Critical couplings of the finite-range well (1 − r)(1 + 4r), from Birman–Schwinger traces

In the continuum in three dimensions, H = −∇² − g v(r) (ħ = 1, mass ½), with v(r) = (1 − r)(1 + 4r) for r < 1 and v = 0 beyond. Bound states with ℓ = 3 appear at couplings g₁ < g₂ < …. Bound the first two from the sums Tₙ = Σⱼ gⱼ⁻ⁿ, then repeat for ℓ = 4 and for ℓ = 5.

Bounds are rounded outwards (lower ones down, upper ones up). Percentages come from the printed numbers.

At zero energy the radial function is r³f, with f″ + 8f′/r = −g v f and f(0) = 1. It joins 1/r⁴ at r = 1 when the Jost function D(g) = f(1) + f′(1)/7 vanishes. In f = Σ(−g)ⁿfₙ, with f₀ = 1, the step from v fₙ to fₙ₊₁ turns r^p into r^(p+2)/((p + 2)(p + 9)). With D = Σ(−g)ⁿdₙ, so that dₙ₊₁ = ∫₀¹ r v fₙ dr/7:

v f₀ = 1 + 3r − 4r²
f₁ = r²/18 + r³/10 − r⁴/11
d₁ = 1/14 + 1/7 − 1/7 = 1/14 ≈ 0.07142857
v f₁ = r²/18 + 4r³/15 − 13r⁴/990 − 37r⁵/55 + 4r⁶/11
f₂ = r⁴/792 + r⁵/225 − r⁶/5940 − 37r⁷/5390 + r⁸/330
d₂ = 1/504 + 4/525 − 13/41580 − 37/2695 + 1/154 = 5981/2910600 ≈ 0.002054903
v f₂ = r⁴/792 + 163r⁵/19800 + 241r⁶/29700 − 1109r⁷/44100 − 1229r⁸/72765 + 197r⁹/5390 − 2r¹⁰/165
f₃ = r⁶/61776 + 163r⁷/1940400 + 241r⁸/3564000 − 1109r⁹/6350400 − 1229r¹⁰/12370050 + 197r¹¹/1067220 − r¹²/18810
d₃ = 88439/2689394400 ≈ 0.00003288435
d₄ ≈ 3.379934×10⁻⁷, d₅ ≈ 2.427569×10⁻⁹, d₆ ≈ 1.288942×10⁻¹¹

Decimals are shown rounded, and later steps use unrounded values. D is the determinant Π(1 − g/gⱼ) of a positive kernel, so T₁ = d₁, T₂ = d₁T₁ − 2d₂, and so on by Newton's identities:

T₂ = 1/196 − 5981/1455300 = 361/363825 ≈ 0.0009922353
T₃ = 361/5093550 − 5981/40748400 + 88439/896464800 = 20393/896464800 ≈ 0.00002274824
T₄ ≈ 1.6248746×10⁻⁶ − 2.0389470×10⁻⁶ + 2.3488825×10⁻⁶ − 1.3519737×10⁻⁶ ≈ 5.828364×10⁻⁷
T₅ ≈ 1.551021×10⁻⁸, T₆ ≈ 4.189540×10⁻¹⁰

Positivity means Tₙ^(−1/n) < g₁ < Tₙ₋₁/Tₙ. By Bonferroni's inequalities, the first zero of D cut off at order n is a lower bound for odd n and an upper one for even n. A validated node count gives 36.6109 < g₁ < 36.6110, and brackets give each printed bound's relative error, from the middle of that interval.

n | Tₙ^(−1/n) | Tₙ₋₁/Tₙ | zero at order n
1 | 14.0 (62%) | none | 14.0 (62%)
2 | 31.7 (13%) | 72.0 (97%) | none
3 | 35.2 (3.9%) | 43.7 (19%) | 24.4 (33%)
4 | 36.19 (1.1%) | 39.1 (6.8%) | none
5 | 36.46 (0.41%) | 37.58 (2.6%) | 33.5 (8.5%)
6 | 36.557 (0.15%) | 37.03 (1.1%) | 38.0 (3.8%)

Four traces also define a 2×2 Ritz problem, (T₁ − gT₂)(T₃ − gT₄) = (T₂ − gT₃)², or g² − 313.3342g + 10527.09 = 0. Its roots G₁ ≈ 38.2716 and G₂ ≈ 275.06 give g₁ ≤ 38.3, 1.5 times closer than T₃/T₄, and g₂ ≤ 276. Taking G₂⁻⁴ ≈ 1.75×10⁻¹⁰ out of T₄ raises that trace's bound from 36.1920 to g₁ ≥ 36.1947, which removes 0.64% of its error. Taking G₁⁻³ ≈ 0.000017839 out of T₃ gives g₂ ≥ 58.8, which is 27% below the node count's g₂ ≈ 80.935.

For ℓ = 4, the divisor is (p + 2)(p + 11) and D = f(1) + f′(1)/9:
v f₀ = 1 + 3r − 4r²
f₁ = r²/22 + r³/12 − r⁴/13
d₁ = 1/18 + 1/9 − 1/9 = 1/18 ≈ 0.05555556
v f₁ = r²/22 + 29r³/132 − 5r⁴/572 − 22r⁵/39 + 4r⁶/13
f₂ = r⁴/1144 + 29r⁵/9240 − r⁶/10296 − 11r⁷/2184 + r⁸/442
d₂ = 1/792 + 29/5940 − 5/30888 − 22/2457 + 1/234 = 16/12285 ≈ 0.001302401
v f₂ = r⁴/1144 + 173r⁵/30030 + 1049r⁶/180180 − 179r⁷/10010 − 15265r⁸/1225224 + 125r⁹/4641 − 2r¹⁰/221
f₃ = r⁶/102960 + 173r⁷/3363360 + 1049r⁸/24504480 − 179r⁹/1621620 − 3053r¹⁰/46558512 + 25r¹¹/204204 − r¹²/27846
d₃ = 27103/1543782240 ≈ 0.00001755623
d₄ ≈ 1.557636×10⁻⁷
T₂ = 1/324 − 32/12285 = 71/147420 ≈ 0.0004816171
T₃ = 71/2653560 − 8/110565 + 27103/514594080 = 19645/2778808032 ≈ 7.069578×10⁻⁶
T₄ ≈ 3.9275433×10⁻⁷ − 6.2725880×10⁻⁷ + 9.7534625×10⁻⁷ − 6.2305425×10⁻⁷ ≈ 1.177875×10⁻⁷
Then g² − 465.0555g + 23823.65 = 0, so 53.9 ≤ g₁ ≤ 58.7 and, from T₃, 78 ≤ g₂ ≤ 407.

For ℓ = 5, the divisor is (p + 2)(p + 13) and D = f(1) + f′(1)/11:
v f₀ = 1 + 3r − 4r²
f₁ = r²/26 + r³/14 − r⁴/15
d₁ = 1/22 + 1/11 − 1/11 = 1/22 ≈ 0.04545455
v f₁ = r²/26 + 17r³/91 − 17r⁴/2730 − 17r⁵/35 + 4r⁶/15
f₂ = r⁴/1560 + 17r⁵/7280 − r⁶/16380 − 17r⁷/4410 + r⁸/570
d₂ = 1/1144 + 17/5005 − 17/180180 − 17/2695 + 1/330 = 2267/2522520 ≈ 0.0008987045
v f₂ = r⁴/1560 + 31r⁵/7280 + 41r⁶/9360 − 59r⁷/4410 − 1042r⁸/108927 + 1733r⁹/83790 − 2r¹⁰/285
f₃ = r⁶/159120 + 31r⁷/917280 + 41r⁸/1422720 − 59r⁹/793800 − 521r¹⁰/11437335 + 1733r¹¹/20277180 − r¹²/39330
d₃ ≈ 0.00001045659
d₄ ≈ 8.153879×10⁻⁸
T₂ = 1/484 − 2267/1261260 = 932/3468465 ≈ 0.0002687068
T₃ = 466/38153115 − 2267/55495440 + 793841/25305920640 ≈ 2.733514×10⁻⁶
T₄ ≈ 1.24250641×10⁻⁷ − 2.41487968×10⁻⁷ + 4.75299599×10⁻⁷ − 3.26155156×10⁻⁷ ≈ 3.190712×10⁻⁸
Then g² − 649.8155g + 47248.80 = 0, so 74.8 ≤ g₁ ≤ 83.5 and, from T₃, 99 ≤ g₂ ≤ 567.

In these two cases node counts give g₁ ≈ 55.028 and 76.949, and g₂ ≈ 107.61 and 137.74, so g₂/g₁ goes from 2.21 to 1.96 and 1.79. Bargmann's 1/T₁ now falls short of g₁ by 67% and 71%, and T₂^(−1/2) by 17% and 21%. These intervals don't order the second ℓ = 3 level and the first ℓ = 5 level, which the node count puts at g ≈ 80.935 and 76.949.